Eight spin-polarized electrons on Haldane's sphere at 2l = 15 with V₁ repulsion

N = 8 spin-polarized electrons share the 16 orbitals of one Landau level on a sphere, a finite shell with l = 15/2. That is one flux quantum below the value 2l = (5/2) N − 4 of Jain's ν = 2/5 state. With n_m the number of pairs of angular momentum 2l − m (m odd), and Haldane's pseudopotentials V_m as coefficients,
H = n₁.
Bound the ground-state energy E.

Bounds are rounded outwards (lower ones down, upper ones up), and the certificate's constant down. Gaps come from the printed numbers, and the shares of the excess are rounded to sum to 100%.

The 8 numbers n_m ≥ 0 sum to 28. Spread evenly over the pair states they give 6.77, the mean energy of all 12,870 states. The occupations 1000111100001110 of the L_z orbitals give E ≤ 4.47. An unrestricted determinant (0.1 s) gives E ≤ 4.14. The best vector in 526 occupation states (20 ms) gives E ≤ 2.96. Gaps to the best upper bound are given as shares of the 3.81 gained below that mean.

Minimizing ⟨H⟩ over mean n_m, under conditions that every state obeys, bounds E from below. The rank-k density multipole has the square G_k = 8 + 2 Σ R_k(m) n_m ≥ 0, where the 6j symbol in R_k(m) = 16(−1)^m{15/2 15/2 15−m; 15/2 15/2 k} makes it a polynomial in x = (15 − m)(16 − m)/127.5 − 1: R₁ = x, R₂ = (255 x² + 2 x − 85)/168.
The G_k with k ≤ 2 leave the bound at the trivial 0.
With G₁, …, G₃ alone, the minimum 0.40 has n₁ ≈ 0.406, n₃ ≈ 16.47, n₉ ≈ 8.31 and n₁₁ ≈ 2.81, where R₃ ≈ −0.282, −0.334, 0.268, −0.221 and G₁ = G₂ = G₃ = 0. Dually, with rounded multipliers, every V_m ≥ 0.3620 + 0.9749 R₁ + 0.9973 R₂ + 0.4604 R₃, and Σ R_k n_m ≥ −4, so E ≥ 28·0.3620 − 4·2.4326 ≥ 0.40.
With G₁, …, G₈ alone, the minimum 0.65 has n₁ ≈ 0.655, n₃ ≈ 15.38, n₅ ≈ 1.36, n₇ ≈ 0.343, n₉ ≈ 6.48 and n₁₁ ≈ 3.77, where R₈ ≈ −0.075, −0.372, 0.304, −0.324, 0.317, −0.156 and G₁ = G₂ = G₃ = G₇ = G₈ = 0. Dually, again with rounded multipliers, every V_m ≥ 0.4125 + 1.0124 R₁ + 0.8989 R₂ + 0.5445 R₃ + 0.1847 R₇ + 0.0840 R₈, so E ≥ 28·0.4125 − 4·2.7245 ≥ 0.65.
With G₁, …, G₁₀ alone, the minimum 1.02 has n₁ ≈ 1.02, n₃ ≈ 14.02, n₅ ≈ 2.36, n₇ ≈ 1.88, n₉ ≈ 5.23, n₁₁ ≈ 1.66, n₁₃ ≈ 1.66 and n₁₅ ≈ 0.156, where R₁₀ ≈ −0.008, −0.157, −0.330, 0.304, −0.288, 0.338, −0.479, 1.000 and G₁ = G₂ = G₃ = G₇ = G₈ = G₉ = G₁₀ = 0.
Each row gives the bound, and the multipole that its minimum violates most, both from unrounded n_m.
conditions | E ≥ | gap | worst multipole | time
G_k, k ≤ 2 | 0.00 | 78% | G₉ = −12 | <1 ms
G_k, k ≤ 3 | 0.40 | 67% | G₉ = −3.0 | <1 ms
G_k, k ≤ 4 | 0.40 | 67% | G₉ = −3.0 | <1 ms
G_k, k ≤ 5 | 0.40 | 67% | G₉ = −3.0 | <1 ms
G_k, k ≤ 6 | 0.40 | 67% | G₉ = −3.0 | <1 ms
G_k, k ≤ 8 | 0.65 | 61% | G₉ = −2.5 | <1 ms
G_k, k ≤ 10 | 1.02 | 51% | all ≥ 0 | <1 ms

A rounded certificate for the full linear program subtracts
0.451 G₁ + 0.356 G₂ + 0.122 G₃ + 0.012 G₇ + 0.116 G₈ + 0.193 G₉ + 0.096 G₁₀
from H, leaving the constant −10.7680 and pair energies ≥ 0.4200. So E ≥ 28·0.4200 − 10.7680 ≥ 0.99. The best trial state's excess of 1.97 over that sits, by unrounded values, in G₂ (24%), G₃ (19%), G₉ (19%), G₁₀ (14%), G₈ (13%) and G₁ (7%), with the other 4% in smaller terms. The unrounded certificate, which isn't printed, proves the stronger 1.02.

For cubic O, O†O + OO† has no three-body part, so it constrains the n_m too. Its positivity for O = a†a†a† (T1: 18 blocks up to 3×3, 30 ms) gives 2.05 (gap 24%). Adding O = a†a†a (T2: 22 blocks up to 8×8, 60 ms) gives 2.54 (gap 11%). In all, 2.54 ≤ E ≤ 2.96, with the lower bound from the run with T2, whose own certificate isn't printed.

The mean n_m at each optimum, and the structure factor from all the unrounded n_m (uncertified):
m | x | spread evenly | linear program | + T1, T2 | best trial
1 | 0.65 | 6.77 | 1.02 | 2.54 | 2.95
3 | 0.22 | 5.83 | 14.02 | 10.40 | 9.81
5 | −0.14 | 4.90 | 2.36 | 4.50 | 4.49
7 | −0.44 | 3.97 | 1.88 | 2.55 | 3.03
9 | −0.67 | 3.03 | 5.23 | 3.76 | 3.67
11 | −0.84 | 2.10 | 1.66 | 3.03 | 2.86
13 | −0.95 | 1.17 | 1.66 | 1.09 | 1.07
15 | −1.00 | 0.23 | 0.16 | 0.13 | 0.12
G_k/8 for k = 1, …, 12, linear program: 0, 0, 0, 1.23, 2.30, 1.33, 0, 0, 0, 0, 0.95, 0.78.
+ T1, T2: 0.00, 0.14, 0.31, 1.09, 1.71, 0.80, 0.48, 0.27, 0.18, 0.30, 0.51, 0.71.
Best trial: 0.04, 0.16, 0.39, 1.01, 1.56, 0.80, 0.49, 0.28, 0.24, 0.35, 0.52, 0.65.

With the same H and other fluxes:
2l | E ≥ | E ≤
13 | 4.10 | 4.61
14 | 3.29 | 3.68
15 | 2.54 | 2.96
16 | 1.83 | 2.00
The cusp E(14) + E(16) − 2E(15) lies between −0.80 and 0.60, which leaves its sign open.